A sum of squares for the transverse-field Ising model on a graph of six sites and ten bonds

Each site has a spin ½ with Pauli matrices X, Y, Z, and a string is a product of these. Enclose the lowest eigenvalue E₀ of
  (a) H = −Z₁Z₂ − Z₁Z₃ − 2Z₂Z₃ − Z₂Z₄ + Z₂Z₅ + Z₂Z₆ − Z₃Z₄ + Z₃Z₅ + Z₃Z₆ + Z₅Z₆ − 2X₁ − 2X₂ − 2X₃ − 2X₄ − 3X₅ − 3X₆
  (b) H = 2Z₁Z₂ + 2Z₁Z₃ + 4Z₂Z₃ + 2Z₂Z₄ + 4Z₂Z₅ + 4Z₂Z₆ + 2Z₃Z₄ + 4Z₃Z₅ + 4Z₃Z₆ + 2Z₅Z₆ − 2X₁ − 2X₂ − 2X₃ − 2X₄ − 5X₅ − 5X₆

Bounds are rounded outwards (lower ones down, upper ones up). Unless stated otherwise, percentages come from the rounded numbers as printed.

(a) Giving each term its own lowest eigenvalue, E₀ ≥ −25. The aim is to write the energy as a constant plus squares A†A, whose means cannot be negative. H is unchanged by the site permutations (1 4), (2 3) and (5 6). Average the ground state over the group that these generate, and write ≃ between operators that then have equal means. Then H ≃ −4Z₁Z₂ − 2Z₂Z₃ + 4Z₂Z₅ + Z₅Z₆ − 4X₁ − 4X₂ − 6X₅. In A†A, two strings with real coefficients leave a cross term only if they commute, and a relative factor i reverses that. Take
  A₁ = 3 − 6X₂ − 2iY₁Z₂ − 3iY₂Z₃ + iY₂Z₅
    A₁†A₁ = 59 − 36X₂ + 24Y₁Y₂ − 36Z₂Z₃ + 12Z₂Z₅ − 6Z₃Z₅ ≃ 59 − 36X₂ + 24Y₁Y₂ − 36Z₂Z₃ + 6Z₂Z₅
  A₂ = 4Z₂ − 5Z₄ − 2iY₂ + 4iY₄
    A₂†A₂ = 61 − 40Z₂Z₄ − 16X₂ − 40X₄ − 16Y₂Y₄ ≃ 61 − 40Z₁Z₂ − 16X₂ − 40X₁ − 16Y₁Y₂
  A₃ = Z₂ + 2Z₃ + 5Z₅ + Z₆ − 5iY₅
    A₃†A₃ = 56 + 4Z₂Z₃ + 10Z₂Z₅ + 2Z₂Z₆ + 20Z₃Z₅ + 4Z₃Z₆ + 10Z₅Z₆ − 50X₅ ≃ 56 + 4Z₂Z₃ + 36Z₂Z₅ + 10Z₅Z₆ − 50X₅
Let W = 2A₁†A₁ + 3A₂†A₂ + 3A₃†A₃, and compare it with the energy term by term:
operator | coefficient in W | in 30H
Z₁Z₂ | 3·(−40) = −120 | −120
Z₂Z₃ | 2·(−36) + 3·4 = −60 | −60
Z₂Z₅ | 2·6 + 3·36 = 120 | 120
Z₅Z₆ | 3·10 = 30 | 30
X₁ | 3·(−40) = −120 | −120
X₂ | 2·(−36) + 3·(−16) = −120 | −120
X₅ | 3·(−50) = −150 | −180
Y₁Y₂ | 2·24 + 3·(−16) = 0 | 0
1 | 2·59 + 3·61 + 3·56 = 469 | 0
So 30H ≃ W − 469 − 30X₅. As ⟨W⟩ ≥ 0 and no string's mean exceeds 1 in size, E₀ ≥ (−469 − 30)/30 = −499/30 ≥ −16.6334.

For an upper bound, take these blocks side by side (unnormalized, with Z = 1 on ↑):
  |↑⟩ + 2|↓⟩ on site 1, with ⟨X₁⟩ = 4/5, ⟨Z₁⟩ = −3/5
  |↑↑⟩ + 2|↑↓⟩ + 2|↓↑⟩ + 7|↓↓⟩ on sites 2 and 3, with ⟨X₂⟩ = ⟨X₃⟩ = 16/29, ⟨Z₂⟩ = ⟨Z₃⟩ = −24/29, ⟨Z₂Z₃⟩ = 21/29
  |↑⟩ + 2|↓⟩ on site 4, with ⟨X₄⟩ = 4/5, ⟨Z₄⟩ = −3/5
  3|↑↑⟩ + 2|↑↓⟩ + 2|↓↑⟩ + |↓↓⟩ on sites 5 and 6, with ⟨X₅⟩ = ⟨X₆⟩ = 8/9, ⟨Z₅⟩ = ⟨Z₆⟩ = 4/9, ⟨Z₅Z₆⟩ = 1/9
A term's mean is the product of its parts' means in the blocks. This gives ⟨H⟩ = −(−3/5)·(−24/29) − (−3/5)·(−24/29) − 2·(21/29) − (−24/29)·(−3/5) + (−24/29)·(4/9) + (−24/29)·(4/9) − (−24/29)·(−3/5) + (−24/29)·(4/9) + (−24/29)·(4/9) + 1/9 − 2·(4/5) − 2·(16/29) − 2·(16/29) − 2·(4/5) − 3·(8/9) − 3·(8/9) ≤ −15.5348.

Hence −16.6334 ≤ E₀ ≤ −15.5348, a gap of 7.1% of the trial energy's depth below the spectrum's mean (at 0). Numerically (uncertified) E₀ ≈ −16.0930, so the upper bound has 51% of the slack. Of the unrounded lower bound's slack in the ground state, in shares rounded to add up, the squares in turn hold 62%, 6%, 19%, and the leftover terms 13%.

(b) Term by term, E₀ ≥ −48. Average as before. Then H ≃ 8Z₁Z₂ + 4Z₂Z₃ + 16Z₂Z₅ + 2Z₅Z₆ − 4X₁ − 4X₂ − 10X₅. Take
  A₁ = 6 + 3Z₂Z₅ + 3Z₃Z₅ + Z₅Z₆ − 5X₅ − iZ₁Y₃
    A₁†A₁ = 81 + 36Z₂Z₅ + 36Z₃Z₅ + 12Z₅Z₆ − 60X₅ + 18Z₂Z₃ + 6Z₂Z₆ + 6Z₃Z₆ − 6Z₁X₃Z₅ ≃ 81 + 84Z₂Z₅ + 12Z₅Z₆ − 60X₅ + 18Z₂Z₃ − 6Z₁X₂Z₅
  A₂ = 2 + Z₃Z₆ − 2X₃ + iY₃Z₄
    A₂†A₂ = 10 + 4Z₃Z₆ − 8X₃ + 2X₃Z₄Z₆ + 4Z₃Z₄ ≃ 10 + 4Z₂Z₅ − 8X₂ + 2Z₁X₂Z₅ + 4Z₁Z₂
  A₃ = 4 + 2Z₁Z₂ + Z₁Z₃ − 2X₁
    A₃² = 25 + 16Z₁Z₂ + 8Z₁Z₃ − 16X₁ + 4Z₂Z₃ ≃ 25 + 24Z₁Z₂ − 16X₁ + 4Z₂Z₃
Let W = 2A₁†A₁ + 6A₂†A₂ + 3A₃²:
operator | in W | in 12H
Z₁Z₂ | 6·4 + 3·24 = 96 | 96
Z₂Z₃ | 2·18 + 3·4 = 48 | 48
Z₂Z₅ | 2·84 + 6·4 = 192 | 192
Z₅Z₆ | 2·12 = 24 | 24
X₁ | 3·(−16) = −48 | −48
X₂ | 6·(−8) = −48 | −48
X₅ | 2·(−60) = −120 | −120
Z₁X₂Z₅ | 2·(−6) + 6·2 = 0 | 0
1 | 2·81 + 6·10 + 3·25 = 297 | 0
So 12H ≃ W − 297. As ⟨W⟩ ≥ 0, E₀ ≥ −99/4 = −24.75.

For an upper bound, take these blocks side by side:
  4|↑⟩ + |↓⟩ on site 1, with ⟨X₁⟩ = 8/17, ⟨Z₁⟩ = 15/17
  |↑↑⟩ + |↑↓⟩ + 6|↓↑⟩ + 2|↓↓⟩ on sites 2 and 6, with ⟨X₂⟩ = 8/21, ⟨Z₂⟩ = −19/21, ⟨X₆⟩ = 13/21, ⟨Z₆⟩ = 16/21, ⟨Z₂Z₆⟩ = −16/21
  |↑↑⟩ + |↑↓⟩ + 6|↓↑⟩ + 2|↓↓⟩ on sites 3 and 5, with ⟨X₃⟩ = 8/21, ⟨Z₃⟩ = −19/21, ⟨X₅⟩ = 13/21, ⟨Z₅⟩ = 16/21, ⟨Z₃Z₅⟩ = −16/21
  4|↑⟩ + |↓⟩ on site 4, with ⟨X₄⟩ = 8/17, ⟨Z₄⟩ = 15/17
This gives ⟨H⟩ = 2·(15/17)·(−19/21) + 2·(15/17)·(−19/21) + 4·(−19/21)·(−19/21) + 2·(−19/21)·(15/17) + 4·(−19/21)·(16/21) + 4·(−16/21) + 2·(−19/21)·(15/17) + 4·(−16/21) + 4·(−19/21)·(16/21) + 2·(16/21)·(16/21) − 2·(8/17) − 2·(8/21) − 2·(8/21) − 2·(8/17) − 5·(13/21) − 5·(13/21) ≤ −23.1577.

Hence −24.75 ≤ E₀ ≤ −23.1577, a gap of 6.9% of the trial energy's depth below the spectrum's mean (at 0). Numerically E₀ ≈ −23.6959, so the lower bound has 66% of the slack. The squares hold 31%, 40%, 29%.